Interstitial ordering on the hexagonal lattice of chains, with a hard core, V₃, V₄ and V₅

The infinite hexagonal lattice of chains consists of the integer points (x, y, z), with metric R² = 3x² + 3xy + 3y² + 2z². Each site has an occupation n = 0 or 1, and H = Σ V nᵢnⱼ, counting each pair once, with couplings labelled by symmetry class. No two particles may form a pair of class 1 or 2. The particles model guest atoms in the octahedral holes of an hcp metal, ignoring any lower symmetry of the host.

class | R² | example | pairs per site
1 | 2 | (0,0,0) to (0,0,1) | 1
2 | 3 | (0,0,0) to (1,0,0) | 3
3 | 5 | (0,0,0) to (1,0,1) | 6
4 | 8 | (0,0,0) to (0,0,2) | 1
5 | 9 | (0,0,0) to (1,1,0) | 3

Bound the least energy per site E₀ at each filling θ from 0 to close packing, for (V₃, V₄, V₅) = (20, −7, −9), (12, 7, −2), (−3, 2, 3), (6, −4, 3), (4, 3, 1) and (3, 1, 2).

With spatial averages θ = ⟨n⟩ and P = ⟨nᵢnⱼ⟩, the energy per site is E = 6V₃P₃ + V₄P₄ + 3V₅P₅. An inequality that holds in every state of a small cluster can be averaged over all the cluster's symmetry images. That makes it a linear constraint on these moments in any configuration, periodic or not. Below, a, b, c, … are the values on a cluster's sites, in order, and brackets give the classes of their pairs. Coexisting domains of two structures attain the chord between their points (θ, E). Kanamori's method proves a chord to be E₀ by writing E minus the chord as a sum of nonnegative terms.

For (20, −7, −9), E = 120P₃ − 7P₄ − 27P₅. A search of periodic cells suggests these structures, with moments (θ, P₃, P₄, P₅):
I: the empty lattice; (0, 0, 0, 0); E = 0
II: particles only where 2x − 2y + 3z ≡ 0 mod 6 (6-site cell); (1/6, 0, 1/6, 1/6); E = −17/3
III: particles only where 2x − 2y + 3z ≡ 0, 1 mod 6 (6-site cell); (1/3, 1/6, 1/3, 1/3); E = 26/3

On the pair a (0,0,0), b (0,0,2) [in class 4], L₁ = ⟨b(1−a)⟩ = θ − P₄ ≥ 0.
On (0,0,0), (1,1,0) [in class 5], L₂ = ⟨b(1−a)⟩ = θ − P₅ ≥ 0.
Chord I–II is exact, as E + 34θ = 7L₁ + 27L₂ + 120P₃ ≥ 0.
On the 6-site cluster a (0,0,0), b (1,0,0), c (0,1,0), d (0,0,1), e (1,0,1), f (0,1,1) [ab, ac, ad, bc, be, cf, de, df, ef excluded; ae, af, bd, bf, cd, ce in class 3], the integer N = a+b+c+d+e+f has ⟨N⟩ = 6θ and ⟨N²⟩ = 6θ + 12P₃, so (N−1)(N−2) ≥ 0 gives L₃ = 1 − 6θ + 6P₃ ≥ 0.
Chord II–III is exact, as E − (86θ − 20) = 7L₁ + 27L₂ + 20L₃ ≥ 0.
On (0,0,0), (0,1,0), (1,0,1) [ab excluded; ac, bc in 3], (a+b−c)(a+b−c−1) ≥ 0 gives L₄ = θ − 2P₃ ≥ 0.
Also 1/3 − θ = (1/3)L₃ + L₄, so III is close-packed.

So at chemical potential μ the ground state has θ = 1/6 for −34 < μ < 86. A linear program at fixed θ also bounds E₀, starting from the range that the one-site moment leaves each term alone (Fréchet's inequalities). The table gives its bound at the θ of II and III as larger clusters are admitted, and the worst gap there, relative to |E| = 26/3 of III.

θ | 1/6 | 1/3 | gap
each term alone (Fréchet) | −17/3 | −34/3 | 231%
plus L on ≤ 3 sites | −17/3 | −34/3 | 231%
plus L on ≤ 6 sites | −17/3 | 26/3 | 0

For (12, 7, −2), E = 72P₃ + 7P₄ − 6P₅. The candidates are:
I: θ = 0, E = 0
IV: particles only where 2x − 2y − z ≡ 0 mod 6 (6-site cell); (1/6, 0, 0, 1/6); E = −1
V: particles only where x − y − z ≡ 0 mod 3 (3-site cell); (1/3, 1/6, 0, 1/3); E = 10

Chord I–IV is exact, as E + 6θ = 6L₂ + 72P₃ + 7P₄ ≥ 0.
Chord IV–V is exact, as E − (66θ − 12) = 6L₂ + 12L₃ + 7P₄ ≥ 0.
So θ = 1/6 for −6 < μ < 66. At θ = 1/3 the linear program's bound, with Fréchet's inequalities always kept, drops from 10 to −2 without L₃. No other single L matters there.

For (−3, 2, 3), E = −18P₃ + 2P₄ + 9P₅. The candidates are:
I: θ = 0, E = 0
VI: particles only at (0,0,0), (1,1,1), with periods (1,0,2), (−1,0,2), (0,2,0) (8-site cell); (1/4, 1/12, 0, 0); E = −3/2
V: θ = 1/3, E = 0

On a (0,0,0), b (1,0,0), c (0,1,0), d (1,1,0), e (1,0,1), f (0,1,1) [ab, ac, bc, bd, be, cd, cf, ef excluded; ae, af, bf, ce, de, df in 3; ad in 5], N = a+b+c+d−e−f has ⟨N⟩ = 2θ and ⟨N²⟩ = 6θ − 12P₃ + 2P₅, so N(N−1) ≥ 0 gives L₅ = 2θ − 6P₃ + P₅ ≥ 0.
Chord I–VI is exact, as E + 6θ = 3L₅ + 2P₄ + 6P₅ ≥ 0.
Chord VI–V is exact, as E − (18θ − 6) = 6L₃ + 9L₅ + 2P₄ ≥ 0.
So θ = 1/4 for −6 < μ < 18. At θ = 1/4 the linear program's bound drops from −3/2 to −9/4 without L₅. No other single L matters there.

For (6, −4, 3), E = 36P₃ − 4P₄ + 9P₅. The candidates are:
I: θ = 0, E = 0
VII: particles only at (0,0,0), with periods (0,0,2), (2,0,0), (0,2,0) (8-site cell); (1/8, 0, 1/8, 0); E = −1/2
VIII: particles only where x − y + 3z ≡ 0 mod 6 (6-site cell); (1/6, 0, 1/6, 1/18); E = −1/6
IX: particles only at (0,0,0), with periods (1,0,1), (1,0,−1), (−1,2,1) (4-site cell); (1/4, 1/12, 1/4, 0); E = 2
III: θ = 1/3, E = 23/3

Chord I–VII is exact, as E + 4θ = 4L₁ + 36P₃ + 9P₅ ≥ 0.
On a (1,−1,0), b (2,−1,0), c (0,0,0), d (1,0,0), e (2,0,0), f (0,1,0), g (1,1,0), k (1,−1,1), l (0,0,1), m (1,0,1), o (2,0,1), p (0,1,1), add these lines, whose means follow the arrows:
  l − (a + b + c + d + f + g + k + m + p) → −8θ
  2(bo + go) + al + am + bk + bm + ck + cm + cp + dk + dl + dp + fl + fm + gm + gp → 18P₃
  2bg + af + bc + cg + kp → 6P₅
  ap + fk − (bl + gl) → 0, in a further class 6′, with R² = 11
  ag + bf − 2lo → 0, in a further class 7, with R² = 12
  bp + gk − 2el → 0, in a further class 8, with R² = 14
Over 145 allowed states the least sum is −1, so L₆ = 1 − 8θ + 18P₃ + 6P₅ ≥ 0.
Chord VII–VIII is exact, as E − (8θ − 3/2) = 4L₁ + (3/2)L₆ + 9P₃ ≥ 0.
On a (1,−1,0), b (2,−1,0), c (0,0,0), d (1,0,0), e (2,0,0), f (0,1,0), g (1,1,0), k (0,0,1), l (1,0,1), m (0,1,1), o (1,1,1), add:
  −(a + e) − 2(c + g + k + m + o) − 3(d + f + l) → −21θ
  3(fk + fl + fo) + 2(cl + cm + dk + dm + do + gl + gm) + ak + al + el + eo → 27P₃
  3ko + ae + af + bc + bg + cg + ef → 9P₅
  co + gk − (bk + bo) → 0, in class 6′
Over 90 allowed states the least sum is −3, so L₇ = 1 − 7θ + 9P₃ + 3P₅ ≥ 0.
Chord VIII–IX is exact, as E − (26θ − 9/2) = 4L₁ + (3/2)L₃ + 3L₇ ≥ 0.
Chord IX–III is exact, as E − (68θ − 15) = 4L₁ + 15L₃ + 9L₅ ≥ 0.
So θ = 1/8 for −4 < μ < 8, θ = 1/6 for 8 < μ < 26 and θ = 1/4 for 26 < μ < 68. At θ = 1/3 the linear program's bound drops from 23/3 to 3 without L₃ and 14/3 without L₅. No other single L matters there.

For (4, 3, 1), E = 24P₃ + 3P₄ + 3P₅. The candidates are:
I: θ = 0, E = 0
X: particles only at (0,0,0), with periods (1,0,2), (−1,0,2), (0,2,0) (8-site cell); (1/8, 0, 0, 0); E = 0
XI: particles only where 3x − y + 2z ≡ 0 mod 7 (7-site cell); (1/7, 0, 0, 1/21); E = 1/7
XII: particles only where x − 2y − z ≡ 0 mod 5 (5-site cell); (1/5, 1/30, 0, 1/15); E = 1
VI: θ = 1/4, E = 2
V: θ = 1/3, E = 5

Chord I–X is exact, as E = 24P₃ + 3P₄ + 3P₅ ≥ 0.
On a (0,0,0), b (1,0,0), c (2,0,0), d (0,1,0), e (1,1,0), f (1,−1,1), g (2,−1,1), k (0,0,1), l (1,0,1), m (2,0,1), o (0,1,1), p (1,1,1), r (0,2,1), s (0,0,2), t (1,0,2), u (2,0,2), v (0,1,2), w (1,1,2), add:
  f + g − (a + c + d + e + k + m + s + u + v + w) − 2(l + o + p + r) → −16θ
  2(ao + cp + dk + dp + dr + em + eo + er + kv + mw + os + ow + pu + pv + rv + rw) + af + al + bk + bm + cg + cl + dl + el + fs + gu + kt + ls + lu + lv + lw + mt → 48P₃
  as + cu + dv + ew → 4P₄
  2lr + ae + cd + kp + mo + sw + uv − (fm + gk) → 6P₅
  av + cw + ds + eu − (bv + bw + dt + et) → 0, in a further class 6, with R² = 11
  ap + co + ou + ps − (ag + cf + fu + gs) → 0, in class 6′
  kr + mr − (fp + go) → 0, in class 7
  ar + cr + rs + ru − (dg + ef + fw + gv) → 0, in class 8
Over 1,328 allowed states the least sum is −2, so L₈ = 1 − 8θ + 24P₃ + 2P₄ + 3P₅ ≥ 0.
Chord X–XI is exact, as E − (8θ − 1) = L₈ + P₄ ≥ 0.
On a (1,0,−1), b (0,1,−1), c (1,1,−1), d (0,0,0), e (1,0,0), f (2,0,0), g (0,1,0), k (1,1,0), l (0,2,0), m (0,0,1), o (1,0,1), p (2,0,1), r (0,1,1), s (1,1,1), t (0,2,1), u (0,0,2), v (1,0,2), w (2,0,2), β (0,1,2), γ (1,1,2), ζ (0,2,2), η (1,0,3), κ (0,1,3), ξ (1,1,3), add:
  −(a + b + c + d + f + l + u + w + ζ + η + κ + ξ) − 2(m + p + t) − 4(e + g + k + v + β + γ) − 6(o + r + s) → −60θ
  3(er + es + go + gs + ko + kr + oβ + oγ + rv + rγ + sv + sβ) + 2(em + ep + gm + gt + kp + kt + mv + mβ + pv + pγ + tβ + tγ) + ad + af + ag + ak + bd + be + bk + bl + ce + cf + cg + cl + do + dr + fo + fs + lr + ls + ou + ow + ru + rζ + sw + sζ + uη + uκ + vκ + vξ + wη + wξ + βη + βξ + γη + γκ + ζκ + ζξ → 96P₃
  2(ev + gβ + kγ) + ao + br + cs + oη + rκ + sξ → 12P₄
  2(ms + ot + pr) + dk + el + fg + uγ + vζ + wβ → 12P₅
Over 14,912 allowed states the least sum is −8, so L₉ = 2 − 15θ + 24P₃ + 3P₄ + 3P₅ ≥ 0.
Chord XI–XII is exact, as E − (15θ − 2) = L₉ ≥ 0.
On a (1,0,0), b (2,0,0), c (0,1,0), d (1,1,0), e (2,1,0), f (0,2,0), g (1,2,0), k (1,0,1), l (2,0,1), m (0,1,1), o (1,1,1), p (2,1,1), r (0,2,1), s (1,2,1), t (1,0,2), u (2,0,2), v (0,1,2), w (1,1,2), β (2,1,2), γ (0,2,2), ζ (1,2,2), add:
  −(a + b + c + e + f + g + t + u + v + β + γ + ζ) − 2(d + w) − 3(k + l + m + p + r + s) − 6o → −40θ
  al + am + ao + bk + bo + bp + ck + co + cr + dk + dl + dm + dp + dr + ds + el + eo + es + fm + fo + fs + go + gp + gr + ku + kv + kw + lt + lw + lβ + mt + mw + mγ + ot + ou + ov + oβ + oγ + oζ + pu + pw + pζ + rv + rw + rζ + sw + sβ + sγ → 48P₃
  at + bu + cv + eβ + fγ + gζ → 6P₄
  kp + kr + lm + ls + ms + pr → 6P₅
Over 3,049 allowed states the least sum is −6, so L₁₀ = 3 − 20θ + 24P₃ + 3P₄ + 3P₅ ≥ 0.
Chord XII–VI is exact, as E − (20θ − 3) = L₁₀ ≥ 0.
Chord VI–V is exact, as E − (36θ − 7) = 7L₃ + 3L₅ + 3P₄ ≥ 0.
So θ = 1/8 for 0 < μ < 8, θ = 1/7 for 8 < μ < 15, θ = 1/5 for 15 < μ < 20 and θ = 1/4 for 20 < μ < 36. At θ = 1/3 the linear program's bound drops from 5 to 11/3 without L₃ and 4 without L₅. No other single L matters there.

For (3, 1, 2), E = 18P₃ + P₄ + 6P₅. The candidates are:
I: θ = 0, E = 0
X: θ = 1/8, E = 0
VI: θ = 1/4, E = 3/2
V: θ = 1/3, E = 5

Chord I–X is exact, as E = 18P₃ + P₄ + 6P₅ ≥ 0.
On a (1,0,0), b (2,0,0), c (0,1,0), d (1,1,0), e (2,1,0), f (0,2,0), g (1,2,0), k (1,0,1), l (2,0,1), m (0,1,1), o (1,1,1), p (2,1,1), r (0,2,1), s (1,2,1), add:
  −(a + b + c + e + f + g + k + l + m + p + r + s) − 2(d + o) → −16θ
  al + am + ao + bk + bo + bp + ck + co + cr + dk + dl + dm + dp + dr + ds + el + eo + es + fm + fo + fs + go + gp + gr → 24P₃
  ae + af + bc + bg + cg + ef + kp + kr + lm + ls + ms + pr → 12P₅
Over 235 allowed states the least sum is −2, so L₁₁ = 1 − 8θ + 12P₃ + 6P₅ ≥ 0.
On the sites of L₁₀, add:
  −(a + b + c + e + f + g + t + u + v + β + γ + ζ) − 2(d + k + l + m + p + r + s + w) − 4o → −32θ
  al + am + ao + bk + bo + bp + ck + co + cr + dk + dl + dm + dp + dr + ds + el + eo + es + fm + fo + fs + go + gp + gr + ku + kv + kw + lt + lw + lβ + mt + mw + mγ + ot + ou + ov + oβ + oγ + oζ + pu + pw + pζ + rv + rw + rζ + sw + sβ + sγ → 48P₃
  at + bu + cv + eβ + fγ + gζ → 6P₄
  ae + af + bc + bg + cg + ef + kp + kr + lm + ls + ms + pr + tβ + tγ + uv + uζ + vζ + βγ → 18P₅
Over 3,049 allowed states the least sum is −4, so L₁₂ = 2 − 16θ + 24P₃ + 3P₄ + 9P₅ ≥ 0.
On a cluster of 24 sites, optimized weights (not listed), checked on all 13,424 allowed states, give L₁₃ = 7 − 52θ + 78P₃ + 4P₄ + 19P₅ ≥ 0.
Chord X–VI is not proved: E − (12θ − 25/16) = (17/48)L₁₁ + (1/6)L₁₂ + (1/8)L₁₃ ≥ 0 falls 1/16 short, at moments (13/64, 7/192, 1/32, 1/32) for which no structure was found.
Chord VI–V is exact, as E − (42θ − 9) = 9L₃ + 6L₅ + P₄ ≥ 0.
At θ = 1/3 the linear program's bound drops from 5 to 229/81 without L₃ and 3 without L₅. No other single L matters there.

The searches whose results were kept took 2 s.